Choosing moments to bound the energy of an eight-site piece of the triangular lattice in the Hubbard model

The sites, with one orbital each, lie on a triangular grid:

 1   2   3
   4   5   6
     7   8

The 14 nearest-neighbour bonds are 1–2–3, 4–5–6, 7–8, 1–4, 2–4, 2–5, 3–5, 3–6, 4–7, 5–7, 5–8 and 6–8. The Hamiltonian is H = −t Σ hᵢⱼ + U Σ nᵢ↑nᵢ↓, where hᵢⱼ = Σσ (c†ᵢσ cⱼσ + h.c.) hops along a bond. Here t = 1 and U = 6, so energies are in units of t.

E₀ is the lowest energy of this finite lattice model with eight electrons. Which of 10 families of constraints raise a lower bound on it most cheaply?

Bounds are rounded outwards (lower ones down, upper ones up). Unless stated otherwise, gaps and percentages come from the printed numbers.

The one-electron levels are −3.784, −1.609, −1, 0.281, 1, 1.263, 1.849 and 2, so eight free electrons close a shell below a gap of 0.719, at a total of −12.22. With the interaction, the best determinant found, which breaks spin symmetry with |n↑ − n↓| up to 0.89, gives E₀ ≤ −3.222, and a Lanczos vector of spin 0 over 4900 determinants gives E₀ ≤ −4.186. Their difference, 0.964, serves as the correlation energy.

A ground state makes the matrix ⟨A†B⟩ positive semidefinite for A, B in any list of operators, and has ⟨A†(Σnᵢ − 8)⟩ = 0, so the least ⟨H⟩ under these conditions is a lower bound. The first list has 1, cᵢσ, nᵢ, nᵢ↑nᵢ↓, cᵢ↑cᵢ↓, the spins Sᵢ and their adjoints. Averaging over spin rotations and the symmetry (2↔4, 3↔7, 6↔8) leaves 119 unknown moments, and the bound is −11.813. No state has the optimal moments found. They make site 5 empty, single and double with probabilities p₀ = 0.000, p₁ = 1.000 and p₂ = 0.000, for which Cauchy–Schwarz limits √(⟨h₂₅⟩² + ⟨h₃₅⟩² + ⟨h₄₅⟩² + ⟨h₅₆⟩² + ⟨h₅₇⟩² + ⟨h₅₈⟩²) to √(8p₁)(√p₀ + √p₂) = 0.00, yet they have √(0.463² + 1.172² + 0.463² + 0.404² + 1.172² + 0.404²) = 1.87.

At site 3 the equations of motion are
  [c₃↑, H] = −c₂↑ − c₅↑ − c₆↑ + 6n₃↓c₃↑,
  [n₃↓c₃↑, H] = 6n₃↓c₃↑ − (n₃↓c₂↑ − S⁻₃c₂↓ + c†₂↓c₃↑c₃↓) − (n₃↓c₅↑ − S⁻₃c₅↓ + c†₅↓c₃↑c₃↓) − (n₃↓c₆↑ − S⁻₃c₆↓ + c†₆↓c₃↑c₃↓).
They suggest some of these 10 candidates, each taken together with adjoints, spin-rotated images and i ↔ j:
- Hubbard operators: nᵢ↓cᵢ↑ on the 8 sites
- bond hops: c†ᵢσ cⱼσ′ on the 14 bonds
- bond pairs: cᵢσ cⱼσ′ on the 14 bonds
- spin-dressed electrons: Sᶻᵢcⱼ↑ + S⁻ᵢcⱼ↓ on the 14 bonds
- charge-dressed electrons: nᵢcⱼ↑ on the 14 bonds
- electron triples: cᵢ↑cᵢ↓cⱼ↑ on the 14 bonds
- assisted hops: Σσ (nᵢ,−σ − ½)c†ᵢσ cⱼσ on the 14 bonds
- distant spin dressings: Sᶻᵢcₖ↑ + S⁻ᵢcₖ↓ on the 12 pairs i, k two bonds apart
- distant pair dressings: c†ₖ↓cᵢ↑cᵢ↓ on the 12 pairs i, k two bonds apart
- two-site density matrices: ρ ⪰ 0 on the 14 bonds

Each round tries every candidate left. The table gives the share of the remaining gap that it closes, and in brackets the moments that it adds. Of those that close at least 2% and a third of the round's largest share, the best per added moment is kept. A row ends when its family is kept. Nothing tried in round 6 reaches 2%, so we stop there. Figures for sets whose bounds aren't printed use unrounded values.

candidate | round 1 | round 2 | round 3 | round 4 | round 5 | round 6
Hubbard operators | 75% (45)
bond hops | 75% (289) | 14% (275) | 4% (222) | 0.2% (183) | 0.3% (142) | 0.3% (134)
bond pairs | 51% (156) | 0% (142) | 0% (120) | 0% (120) | 0% (98) | 1% (67)
spin-dressed electrons | 0% (276) | 63% (317)
charge-dressed electrons | 56% (263) | 17% (304) | 10% (492) | 3% (606)
electron triples | 0% (257) | 0% (241) | 0.4% (219) | <0.1% (219) | 0% (197) | 0% (125)
assisted hops | 50% (592) | 4% (563) | 0.1% (542) | 0.1% (542) | 0.1% (442) | <0.1% (442)
distant spin dressings | 0% (216) | 11% (259) | 37% (451)
distant pair dressings | 10% (196) | 1% (255) | 3% (460) | 2% (560) | 5% (753)
two-site density matrices | 35% (22) | 0.3% (0) | 0.1% (0) | <0.1% (0) | <0.1% (0) | 0.2% (0)

round | added | moments | largest block | seconds for the kept set | E₀ ≥ | gap/correlation energy
1 | Hubbard operators | 164 | 10 | 0.06 | −6.085 | 197%
2 | spin-dressed electrons | 481 | 24 | 0.2 | −4.880 | 72%
3 | distant spin dressings | 932 | 37 | 0.9 | −4.621 | 45%
4 | charge-dressed electrons | 1538 | 51 | 3.8 | −4.608 | 44%
5 | distant pair dressings | 2291 | 64 | 7.8 | −4.588 | 42%

The spin-dressed electrons work together with the Hubbard operators: they raise the bound by under 0.001 in round 1, but by 1.205 in round 2. Once the Hubbard operators are in, the gain from bond hops falls from 5.716 to 0.261. Leaving one family out of the final set multiplies its gap by 4.7 (Hubbard operators), 3.4 (spin-dressed electrons), 1.47 (distant spin dressings), 1.06 (charge-dressed electrons) and 1.05 (distant pair dressings).

Here are some uncertified moments of the optima found, beside the symmetry-averaged trial state's. Spin correlations are left out where the energy needn't fix them yet.

moment | round 1 | round 2 | round 5 | trial state
⟨n₁⟩ | 1.006 | 1.014 | 1.009 | 1.013
⟨n₂⟩ | 0.998 | 0.999 | 0.998 | 0.990
⟨n₃⟩ | 1.008 | 1.004 | 1.000 | 0.992
⟨n₅⟩ | 0.972 | 0.965 | 0.978 | 1.005
⟨n₆⟩ | 1.005 | 1.008 | 1.008 | 1.010
⟨n₁↑n₁↓⟩ | 0.051 | 0.064 | 0.066 | 0.076
⟨n₂↑n₂↓⟩ | 0.074 | 0.086 | 0.085 | 0.087
⟨n₃↑n₃↓⟩ | 0.067 | 0.076 | 0.076 | 0.078
⟨n₅↑n₅↓⟩ | 0.075 | 0.091 | 0.091 | 0.096
⟨n₆↑n₆↓⟩ | 0.062 | 0.070 | 0.069 | 0.064
⟨h₁₂⟩ | 0.768 | 0.721 | 0.746 | 0.772
⟨h₂₃⟩ | 0.726 | 0.702 | 0.710 | 0.814
⟨h₂₄⟩ | 0.623 | 0.501 | 0.447 | 0.441
⟨h₂₅⟩ | 0.519 | 0.507 | 0.442 | 0.292
⟨h₃₅⟩ | 0.627 | 0.667 | 0.652 | 0.764
⟨h₃₆⟩ | 0.739 | 0.614 | 0.604 | 0.410
⟨h₅₆⟩ | 0.585 | 0.456 | 0.393 | 0.235
⟨S₁·S₂⟩ | – | −0.318 | −0.312 | −0.282
⟨S₂·S₃⟩ | – | −0.270 | −0.235 | −0.305
⟨S₂·S₄⟩ | – | −0.068 | −0.018 | −0.016
⟨S₂·S₅⟩ | – | −0.139 | −0.055 | 0.065
⟨S₃·S₅⟩ | – | −0.202 | −0.194 | −0.281
⟨S₃·S₆⟩ | – | −0.275 | −0.236 | −0.103

With the multipliers checked in interval arithmetic, the families kept give −4.588 ≤ E₀ ≤ −4.186. For other values of U, here is the bracket with the first list and Hubbard operators, and the share of it that one more family closes.

U | −8 | −2 | 1 | 2 | 4 | 8 | 16
E₀ ≤ | −35.931 | −16.895 | −10.260 | −8.549 | −5.872 | −3.212 | −1.735
E₀ ≥ | −37.205 | −17.309 | −10.443 | −9.163 | −7.346 | −5.164 | −3.134
bond hops | 2% | 1% | 4% | 10% | 13% | 14% | 14%
bond pairs | 0% | 0% | 0% | 0% | 0% | 0.1% | 0.3%
spin-dressed electrons | 16% | 33% | 66% | 65% | 62% | 67% | 79%
charge-dressed electrons | 51% | 40% | 29% | 23% | 18% | 17% | 16%
electron triples | 0% | 0% | 0% | 0% | 0% | 0% | 0%
assisted hops | 8% | 0% | 0% | 0% | 1% | 7% | 18%
distant spin dressings | 2% | 14% | 35% | 26% | 14% | 11% | 9%
distant pair dressings | 7% | 13% | 11% | 5% | 2% | 1% | 0.1%
two-site density matrices | 1% | <0.1% | 0% | 0% | <0.1% | 1% | 3%